Combining N-representability conditions on a budget: 8 electrons in 8 orbitals of thioketene with its C2–S bond stretched to 2.20 Å

Thioketene (C₂H₂S, SMILES C=C=S, with its heavy atoms numbered from the left), with its C2–S bond stretched from 1.56 to 2.20 Å. It lies in the yz plane. Bond lengths in Å: C1–C2 1.29; C1–H4, C1–H5 1.08. We keep 8 electrons in 8 localized RHF/def2-SVP orbitals, and freeze the other 22. Filled in the mean field: 1 = σ(C1–H4), 2 = σ(C1–H5), 3 = σ(C2–S), 4 = πx(C1–C2). Empty: 5 = py(C2), 6 = πx*(C1–C2), 7 = σ*(C1–H4), 8 = σ*(C1–H5).

H = Σ h_pq E_pq + ½ Σ (pq|rs)(E_pq E_rs − δ_qr E_ps), where E_pq = a_p†a_q + b_p†b_q, and a and b annihilate up and down electrons. Our bounds are for this finite model, defined by these rounded integrals, with h_pq = h_qp, (pq|rs) = (qp|rs) = (rs|pq) and all others zero. Repulsion integrals under 15 were replaced by their mean field. All energies are in millihartree.
h11 = −3441, h22 = −3441, h33 = −2842, h44 = −3144, h55 = −2806, h66 = −2924, h77 = −2528, h88 = −2528, h12 = −100, h13 = 18, h15 = −29, h17 = −387, h18 = −47, h23 = 18, h25 = 29, h27 = −47, h28 = −387, h46 = −161, h57 = 60, h58 = −60, h78 = −8
(11|11) = 683, (11|22) = 407, (11|33) = 229, (11|44) = 384, (11|55) = 298, (11|66) = 399, (11|77) = 635, (11|88) = 411, (22|22) = 683, (22|33) = 229, (22|44) = 384, (22|55) = 298, (22|66) = 399, (22|77) = 411, (22|88) = 635, (33|33) = 591, (33|44) = 366, (33|55) = 496, (33|66) = 404, (33|77) = 220, (33|88) = 220, (44|44) = 469, (44|55) = 421, (44|66) = 471, (44|77) = 374, (44|88) = 374, (55|55) = 569, (55|66) = 444, (55|77) = 285, (55|88) = 285, (66|66) = 499, (66|77) = 388, (66|88) = 388, (77|77) = 645, (77|88) = 414, (88|88) = 645
(12|12) = 18, (14|14) = 18, (15|15) = 22, (16|16) = 23, (17|17) = 149, (18|18) = 20, (24|24) = 18, (25|25) = 22, (26|26) = 23, (27|27) = 20, (28|28) = 149, (34|34) = 25, (35|35) = 62, (36|36) = 42, (46|46) = 137, (56|56) = 18, (67|67) = 17, (68|68) = 17, (78|78) = 19
(11|12) = 20, (11|15) = 70, (11|25) = −18, (11|27) = 23, (11|28) = 97, (11|46) = 104, (11|58) = −17, (22|12) = 20, (22|15) = 18, (22|17) = 97, (22|18) = 23, (22|25) = −70, (22|46) = 104, (22|57) = 17, (33|12) = −15, (33|15) = −39, (33|17) = 29, (33|25) = 39, (33|28) = 29, (33|46) = −124, (44|17) = 76, (44|28) = 76, (44|57) = 16, (44|58) = −16, (44|78) = −16, (55|12) = −19, (55|15) = −43, (55|17) = 45, (55|18) = −15, (55|25) = 43, (55|27) = −15, (55|28) = 45, (55|46) = −102, (55|78) = −19, (66|17) = 84, (66|28) = 84, (66|57) = 20, (66|58) = −20, (77|12) = 15, (77|15) = 63, (77|25) = −23, (77|27) = 19, (77|28) = 100, (77|46) = 105, (77|58) = −20, (88|12) = 15, (88|15) = 23, (88|17) = 100, (88|18) = 19, (88|25) = −63, (88|46) = 105, (88|57) = 20
(12|18) = 17, (12|27) = 17, (12|46) = 16, (14|16) = 19, (15|46) = 36, (16|67) = 17, (17|28) = 39, (17|46) = 35, (17|57) = 27, (18|78) = 17, (24|26) = 19, (25|46) = −36, (26|68) = 17, (27|78) = 17, (28|46) = 35, (28|58) = −27, (34|36) = −31

What is the best lower bound on the energy E of the lowest singlet that we can find, if the conditions that we add to P, Q and G may cost 6000 in all? The variational 2-RDM (two-electron reduced density matrix) lower bound, or bootstrap, is a semidefinite program. Its unknowns are the one- and two-body moments (expectation values), and it minimizes ⟨H⟩ under conditions that the true state meets. The moments that it finds, the minimizer, need not be those of any state. They can be taken real, and averaged over spin rotations and the changes of orbitals' signs that leave H unchanged. We start with the sum rules ⟨N⟩ = 8, ⟨E_pq N⟩ = 8⟨E_pq⟩ and ⟨S²⟩ = 0, and with ⟨O†O⟩ ≥ 0 for every O that removes two electrons (the P condition), adds two (Q) or moves one (G).

For orbital 1, say, α1 = a1†a1, β1 = b1†b1, α1′ = 1 − α1, n1 = E11, m1 = 2 − n1, S1 is its spin, and s1 and d1 project on single and double occupation. A configuration lists the number of electrons in each orbital. The upper bound comes from a trial state, here the lowest singlet eigenvector, at −15543.638. Its main configurations, with their weights rounded down, are 22220000 93.7%, 22200200 2.6%, 22022000 0.64%, 02220020 0.63%, 20220002 0.63%, 21211100 0.41%. Numbers are computed in floating point unless they are called proved. Proved bounds are rounded outwards. Unproved energies and gains can be off by 1 in their last digit, as we round them so that they add up. Working uses the printed numbers, an expectation value given without working uses the unrounded moments, and a 0 may be a small number rounded.

P, Q and G give −15555.154, which leaves a gap of 11.516. We show a few of the moments, rounded, in units of 10⁻⁴. We mostly pick ones that differ a lot from the trial state's, or that a test below depends on.
moment | meaning | trial state | minimizer
d6 | πx*(C1–C2) doubly occupied | 291 | 319
m3m4 | holes in σ(C2–S) times holes in πx(C1–C2) | 9 | 531
m3n6 | holes in σ(C2–S) times electrons in πx*(C1–C2) | 48 | 618
m4n6 | holes in πx(C1–C2) times electrons in πx*(C1–C2) | 1218 | 1358
n5n6 | electrons in py(C2) times electrons in πx*(C1–C2) | 102 | 557
S4·S6 | spin correlation of πx(C1–C2) and πx*(C1–C2) | −76 | −116
E51E64 | electrons from σ(C1–H4) to py(C2) and from πx(C1–C2) to πx*(C1–C2) | −1256 | −1844
Against the trial state, the minimizer changes the terms of H that move no electrons by +17.00. Among the others, it saves most on moving two electrons from σ(C1–H4) and πx(C1–C2) to py(C2) and πx*(C1–C2) (−4.23), then two electrons from σ(C1–H5) and πx(C1–C2) to py(C2) and πx*(C1–C2) (−4.23), then a pair from σ(C1–H4) to σ*(C1–H4) (−3.12).
With K = n5 + n6 + n7 + n8 electrons excited, ⟨K(K − 1)⟩/⟨K⟩ would be 1 for double excitations alone. It is 1.07 in the trial state and 2.86 in the minimizer, whose excitations come in larger bunches.

Erdahl's T1 condition is ⟨O†O + OO†⟩ ≥ 0 for any sum O of products of three annihilators. The three-body terms cancel. T2 is like T1, but for products of a creator followed by two annihilators. The negative eigenvalues of the whole T1 matrix, over spin orbitals, add up to −5708 in those units, with most weight on products of the orbitals 356 (8%), 147 (5%), 248 (5%) and 367 (4%). Those of T2 add up to −25200, led by 4†36 (3%), 4†35 (2%), 6†45 (2%) and 6†46 (2%).

To find the numbered tests, we scan thousands of simple inequalities at the minimizer, and pick a few that it breaks, favouring short ones with a large estimated gain.

(1) The spin of πx(C1–C2) can couple to πx*(C1–C2) only while that holds one electron, and S4·S6 is −¾ in a singlet and ¼ in a triplet. So S4·S6 ≥ −¾ s6.
⟨¾ s6 + S4·S6⟩ = ¾(118) + (−116) = −27.5, which is impossible. The trial state gives 0.

(2) X = α3′ + α4′ + β4′ − α6 − β6 takes integer values, so X(X − 1) ≥ 0.
⟨½X(X − 1)⟩ = ⟨α6 + β6 + α3′α4′ + α3′β4′ − α3′α6 − α3′β6 + α4′β4′ − α4′α6 − β4′α6 − α4′β6 − β4′β6 + α6β6⟩ = 378 + 378 + 134 + 132 − 155 − 154 + 285 − 378 − 301 − 301 − 378 + 319 = −41, which is impossible. The trial state gives 19.1. Mixing in 41/60.1 ≈ 68% of the trial state would repair it, so alone it can close at most that much of the gap.

(3) X = α3′ + α4′ − α6 takes integer values, so X(X − 1) ≥ 0.
⟨½X(X − 1)⟩ = ⟨α6 + α3′α4′ − α3′α6 − α4′α6⟩ = 378 + 134 − 155 − 378 = −21, which is impossible. The trial state gives 2.6.

(4) This tests the amplitude for moving a pair from πx(C1–C2) to πx*(C1–C2) with the T2 operators u = b5†a4a6, v = b6†a4a5 and w = b4†a5a6, writing (u,v) for ⟨u†v + vu†⟩.
(u,u) = ⟨α4β5′α6 + α4′β5α6′⟩ = ⟨α6 + α4′β5 − α4′α6 − β5α6⟩ = 378 + 110 − 378 − 132 = −22, which is already impossible
(v,v) = ⟨α4α5β6′ + α4′α5′β6⟩ = ⟨α5 − α4′α5 + α4′β6 − α5β6⟩ = 222 − 153 + 301 − 132 = 238
(w,w) = ⟨β4′α5α6 + β4α5′α6′⟩ = ⟨1 − β4′ − α5 − α6 + β4′α5 + β4′α6 + α5α6⟩ = 10000 − 399 − 222 − 378 + 110 + 301 + 146 = 9558
(u,v) = ⟨−a6†b6†b5a5⟩ = −25
(u,w) = ⟨−a5†b5†b4a4⟩ = −304
(v,w) = ⟨a6†b6†b4a4⟩ = −1599
For O = 5u + 5v + w, (O,O) = 25(−22) + 25(238) + 9558 + 50(−25) + 10(−304) + 10(−1599) = −5322, which is impossible. The trial state gives 1045.

T2′ extends T2 by letting each of its two squares add its own single annihilators, on any of the same orbitals, to O. Braces limit O to some orbitals. Three sets in braces give the orbitals for each of O's three factors. Doublet or quartet limits O to that spin. We can ask that a few orbitals have a positive reduced density matrix, with only the electron numbers and spins that the other orbitals can complete. Its higher moments are new unknowns, shared with any other condition on those orbitals. Three-positivity is ⟨O†O⟩ ≥ 0 for every O with terms of degree one and three, with the three-body moments as new unknowns.
A condition's cost is its number of Lagrange multipliers: one for an equation or inequality, and r(r + 1)/2 for each spin block with r rows, which makes 6304 for P, Q and G. Its least eigenvalue is that of its matrix at the current minimizer, in the moments' units, with a row for each distinct product of operators. Its gain is the rise in the bound when we add it and solve again. A density matrix has a row for each allowed state. Higher moments are chosen to make the least eigenvalue as large as possible, even where kept conditions share them.
These are the candidates, each tried on its own. Some come from the tests. The others are of types drawn at random, with any orbitals picked from many choices for a large estimated gain, at this minimizer or at the one with another candidate added.
condition | cost | least eigenvalue | gain
(a) (2) alone | 1 | – | 0.256
(b) T2 on {4,5,6} | 423 | −106 | 1.590
(c) three-positivity on {1,5,7} | 1094 | −29 | 1.186
(d) quartet T1 | 1596 | −57 | 2.523
(e) density matrices of {1,4,5,6} and {3,4,5,6} | 1890 | −3.4 | 3.882
(f) T2 on {1,2,7,8} | 2380 | −30 | 1.030
(g) T1 on {1,2,4,5,7,8} | 2695 | −57 | 3.127
(h) T2′ on {2,3,4,5,6}†{3,4,6}{4,5,6} | 3705 | −154 | 2.508

Do the gains add? We try some pairs.
conditions | cost | sum of their gains | gain together
(a) and (b) | 424 | 1.846 | 1.590
(a) and (e) | 1891 | 4.138 | 3.882
(a) and (f) | 2381 | 1.286 | 1.262
(b) and (f) | 2803 | 2.620 | 2.518
(c) and (d) | 2690 | 3.709 | 3.195
(c) and (f) | 3474 | 2.216 | 2.028
(c) and (g) | 3789 | 4.313 | 3.901
(d) and (e) | 3486 | 6.405 | 5.436
(d) and (f) | 3976 | 3.553 | 3.345
(d) and (h) | 5301 | 5.031 | 4.388
(e) and (f) | 4270 | 4.912 | 4.698
(e) and (g) | 4585 | 7.009 | 6.224
Of these pairs, (d) and (e) overlap most, by 0.969. No pair gains much more than its parts.

These are all the combinations that fit the budget and leave no room for another candidate.
conditions | cost | sum of their gains | gain together
(a), (b), (c), (d) and (e) | 5004 | 9.437 | 5.988
(a), (b), (c), (d) and (f) | 5494 | 6.585 | 5.009
(a), (b), (c), (d) and (g) | 5809 | 8.682 | 5.792
(a), (b), (c), (e) and (f) | 5788 | 7.944 | 5.226
(a), (b), (c) and (h) | 5223 | 5.540 | 3.714
(a), (b), (d) and (h) | 5725 | 6.877 | 4.388
(a), (b), (e) and (g) | 5009 | 8.855 | 6.224
(a), (b), (f) and (g) | 5499 | 6.003 | 4.196
(a), (c), (e) and (g) | 5680 | 8.451 | 6.455
(a), (d), (e) and (f) | 5867 | 7.691 | 6.002
(a), (e) and (h) | 5596 | 6.646 | 4.280
We keep (a), (c), (e) and (g). Adding up the separate gains would have chosen (a), (b), (c), (d) and (e), and lost 0.467.

The gap is now 5.061. What is still wrong with the minimizer? The unit is now 10⁻⁵.
moment | meaning | trial state | minimizer
d6 | πx*(C1–C2) doubly occupied | 2912 | 3070
m2m3 | holes in σ(C1–H5) times holes in σ(C2–S) | 36 | 2075
n6n8 | electrons in πx*(C1–C2) times electrons in σ*(C1–H5) | 195 | 2495
S4·S6 | spin correlation of πx(C1–C2) and πx*(C1–C2) | −765 | −921
E52E64 | electrons from σ(C1–H5) to py(C2) and from πx(C1–C2) to πx*(C1–C2) | 12560 | 16908
Against the trial state, the minimizer changes the terms of H that move no electrons by +9.18. Among the others, it saves most on moving two electrons from σ(C1–H5) and πx(C1–C2) to py(C2) and πx*(C1–C2) (−3.13), then a pair from σ(C2–S) to py(C2) (−1.74), then a pair from σ(C1–H5) to σ*(C1–H5) (−1.54).
⟨K(K − 1)⟩/⟨K⟩ is 1.94, against 1.07 in the trial state.

The negative eigenvalues of T1 add up to −21460, led by 256 (7%), 268 (7%), 248 (6%) and 147 (5%). Those of T2 add up to −99059, led by 6†48 (3%), 4†26 (2%), 8†56 (2%) and 3†26 (2%).

(5) This tests the amplitude for moving an electron from πx(C1–C2) to πx*(C1–C2) with the T2 operators u = b6†a4a6 and v = b2†a2a6.
(u,u) = ⟨α4α6β6′ + α4′α6′β6⟩ = ⟨α6 − α4′α6 + α4′β6 − α6β6⟩ = 3691 − 3538 + 2924 − 3070 = 7
(v,v) = ⟨α2β2′α6 + α2′β2α6′⟩ = ⟨α2′ − α2′β2′ − α2′α6 + β2′α6⟩ = 1198 − 916 − 774 + 762 = 270
(u,v) = ⟨−a2†b6†b2a4⟩ = 146
For O = 3u − v, (O,O) = 9(7) + 270 − 6(146) = −543, which is impossible. The trial state gives 346.

Leaving out each addition in turn would lose 0.000, 0.231, 2.554 and 1.954. So (2) could now be dropped. For comparison, P, Q and G would leave 3.628 with all of T1 at a cost of 15792, or 0.411 with all of T2′ at a cost of 164856.

For the conditions that we kept, the Lagrange multipliers write H as a constant plus terms with nonnegative expectation values (a sum-of-squares certificate, too long to print). Rounding them and the trial state, checking in exact arithmetic and rounding the result outwards proves −15548.700 ≤ E ≤ −15543.638.
Evaluating the certificate in the trial state shows where the remaining gap is, rounded so as to add up: 0.510 in P, 0.325 in Q, 2.060 in G, 0.163 in three-positivity on {1,5,7}, 0.489 in the density matrices of {1,4,5,6} and {3,4,5,6} and 1.514 in T1 on {1,2,4,5,7,8}. The other condition has under 0.001.